A one-dimensional cluster A₃BC with contact forces

The real line holds three bosons A of mass 5, one particle B of mass 1 and one particle C of mass 1. H = Σpᵢ²/2mᵢ + Σgᵢⱼδ(xᵢ − xⱼ) over ten pairs (ħ = 1), where g(AA) = −2, g(AB) = −1, g(AC) = −3 and g(BC) = −3. Is A₃BC stable, and where is the bottom E of its spectrum?

Decimal bounds, including those on the margin of stability, are rounded outwards (lower ones down, upper ones up). Percentages come from the printed bounds.

A pair of reduced mass μ has the cusp exp(−κ|x|), with κ = −μg: κ(AA) = 2 × 5/2 = 5, κ(AB) = 1 × 5/6 = 5/6, κ(AC) = 3 × 5/6 = 5/2 and κ(BC) = 3 × 1/2 = 3/2. So A₂ is bound at −½ × 5 × 2 = −5, AB is bound at −½ × 5/6 × 1 = −5/12, AC is bound at −½ × 5/2 × 3 = −15/4 and BC is bound at −½ × 3/2 × 3 = −9/4.

Hall–Post: the internal kinetic energy is the sum of the pairs' relative ones with weights (mᵢ + mⱼ)/17, and each weight divides that pair's energy. That gives E ≥ −3 × 5/(10/17) − 3 × (5/12)/(6/17) − 3 × (15/4)/(6/17) − (9/4)/(2/17) = −1921/24 ≥ −80.0417.

Barta: E is at least the least Hψ/ψ of any positive ψ. The product ψ of the ten cusps cancels every δ, and decays in each gap at the rate a = Σκ of the pairs spanning it. With vᵢ = −∂ᵢ ln ψ/mᵢ, the ten orderings up to reflection have
ordering | a | v | Hψ/ψ = −Σ½mv² | probability, rounded to sum to 1
AAABC | 40/3, 50/3, 10, 9 | −8/3, −2/3, 4/3, 1, 9 | −193/3 | 0.0949
AAACB | 40/3, 50/3, 10, 4 | −8/3, −2/3, 4/3, 6, 4 | −148/3 | 0.2135
AABAC | 40/3, 50/3, 52/3, 9 | −8/3, −2/3, −2/3, 5/3, 9 | −599/9 | 0.0548
AABCA | 40/3, 50/3, 52/3, 40/3 | −8/3, −2/3, −2/3, 4, 8/3 | −404/9 | 0.0370
AACAB | 40/3, 50/3, 47/3, 4 | −8/3, −2/3, 1, 7/3, 4 | −41 | 0.1363
AACBA | 40/3, 50/3, 47/3, 40/3 | −8/3, −2/3, 1, 7/3, 8/3 | −359/9 | 0.0409
ABAAC | 40/3, 47/3, 52/3, 9 | −8/3, −7/3, −1/3, 5/3, 9 | −614/9 | 0.0582
ABACA | 40/3, 47/3, 52/3, 40/3 | −8/3, −7/3, −1/3, 4, 8/3 | −419/9 | 0.0393
ACAAB | 40/3, 52/3, 47/3, 4 | −8/3, −4, 1/3, 7/3, 4 | −143/3 | 0.1310
BAAAC | 4, 47/3, 52/3, 9 | −4, −7/3, −1/3, 5/3, 9 | −208/3 | 0.1941
The least value, in BAAAC, proves E ≥ −208/3 ≥ −69.3334. The probabilities go as 1/Πa, and averaging with their unrounded values gives E ≤ −54.6687.

The v need not be a gradient. Squaring ∂ᵢ + mᵢvᵢ proves E ≥ −max Σ½mv² whenever the separation speeds of two neighbours, before and after their exchange, add up to at least −2g: 4 for AA, 2 for AB, 6 for AC and 6 for BC. The optimum rounds to this, with v reversed and negated in mirror images.
ordering | v | Σ½mv²
AAABC | −2.62, −0.62, 1.38, 1.23, 8.02 | 55.79965
AAACB | −2.75, −0.75, 1.25, 6, 5.21 | 55.7908
AABAC | −2.61, −0.61, −0.39, 1.76, 7.73 | 55.657
AABCA | −2.87, −0.87, −1.05, 3.28, 3.31 | 55.8052
AACAB | −2.99, −0.99, 1.51, 2.76, 4.64 | 55.74935
AACBA | −3.02, −1.02, 1.36, 3.03, 3.15 | 55.7235
ABAAC | −2.58, −2.05, −0.27, 1.73, 7.67 | 55.8212
ABACA | −2.88, −2.64, −0.46, 3.16, 3.22 | 55.6636
ACAAB | −3.23, −3.01, 0.49, 2.49, 4.25 | 55.74405
BAAAC | −3.72, −2.25, −0.25, 1.75, 7.53 | 55.7384
In BAAAC, for instance, BA has 1.47 + 0.53 = 2 with ABAAC, AA has 2 × 2 = 4 and AC has 5.78 + 0.22 = 6 with BAACA. Hence E ≥ −55.8212.

For an upper bound, let the rate in a gap depend freely on the two groups that it separates: a = 14.1 for A–A₂BC, 4.3 for B–A₃C, 8 for C–A₃B, 17.4 for A₂–ABC, 16.2 for AB–A₂C, 17.4 for AC–A₂B and 10.1 for BC–A₃.
ordering | probability | v | Σ½mv² | contacts Σga
AAABC | 0.1056 | −2.82, −0.66, 1.46, 2.1, 8 | 60.50 | −28.2 − 34.8 − 10.1 − 24 = −97.1
AAACB | 0.1966 | −2.82, −0.66, 1.46, 5.8, 4.3 | 52.36 | −28.2 − 34.8 − 30.3 − 12.9 = −106.2
AABAC | 0.0613 | −2.82, −0.66, 0, 1.88, 8 | 61.81 | −28.2 − 17.4 − 17.4 − 24 = −87
AABCA | 0.0348 | −2.82, −0.66, 0, 3.3, 2.82 | 46.30 | −28.2 − 17.4 − 52.2 − 42.3 = −140.1
AACAB | 0.1225 | −2.82, −0.66, 1.2, 2.38, 4.3 | 45.10 | −28.2 − 52.2 − 48.6 − 4.3 = −133.3
AACBA | 0.0374 | −2.82, −0.66, 1.2, 2.1, 2.82 | 43.78 | −28.2 − 52.2 − 48.6 − 14.1 = −143.1
ABAAC | 0.0659 | −2.82, −2.1, −0.24, 1.88, 8 | 63.07 | −14.1 − 16.2 − 34.8 − 24 = −89.1
ABACA | 0.0374 | −2.82, −2.1, −0.24, 3.3, 2.82 | 47.56 | −14.1 − 16.2 − 52.2 − 42.3 = −124.8
ACAAB | 0.1225 | −2.82, −3.3, 0.24, 2.38, 4.3 | 48.88 | −42.3 − 52.2 − 32.4 − 4.3 = −131.2
BAAAC | 0.2160 | −4.3, −2.38, −0.24, 1.88, 8 | 64.39 | −4.3 − 32.4 − 34.8 − 24 = −95.5
The unrounded entries give E ≤ −55.1873, and sums of 3, 8 and 24 such functions, with identical particles told apart and then symmetrized, give −55.2440, −55.3251 and −55.3605 (3.8 s).

Against E ≤ −55.3605, relative gaps are 45% for Hall–Post, 25% for Barta and 0.72% for the unrounded v, whose bound is −55.7564 (30 ms). Uncertified, the optimum's multipliers (and the trial state) give probability 0.245 (0.228) to BAAAC, 0.181 (0.190) to AAACB and 0.114 (0.121) to ACAAB, the trial state's three likeliest orderings, while ⟨δ⟩ is 7.74 (7.83) for AA, 3.08 (3.14) for AB, 5.17 (5.05) for AC and 3.09 (2.98) for BC.

The same bound on the fragments gives thresholds of at least −44.8581 for B + A₃C, at least −24.3686 for A + A₂BC, at least −23.4388 for C + A₃B, −89/4 for BC + A₃, at least −17.4839 for AB + A₂C, at least −13.1762 for A₂ + ABC and at least −10.3130 for AC + A₂B. So A₃BC is stable, by at least 10.5024, or about 19% of |E|.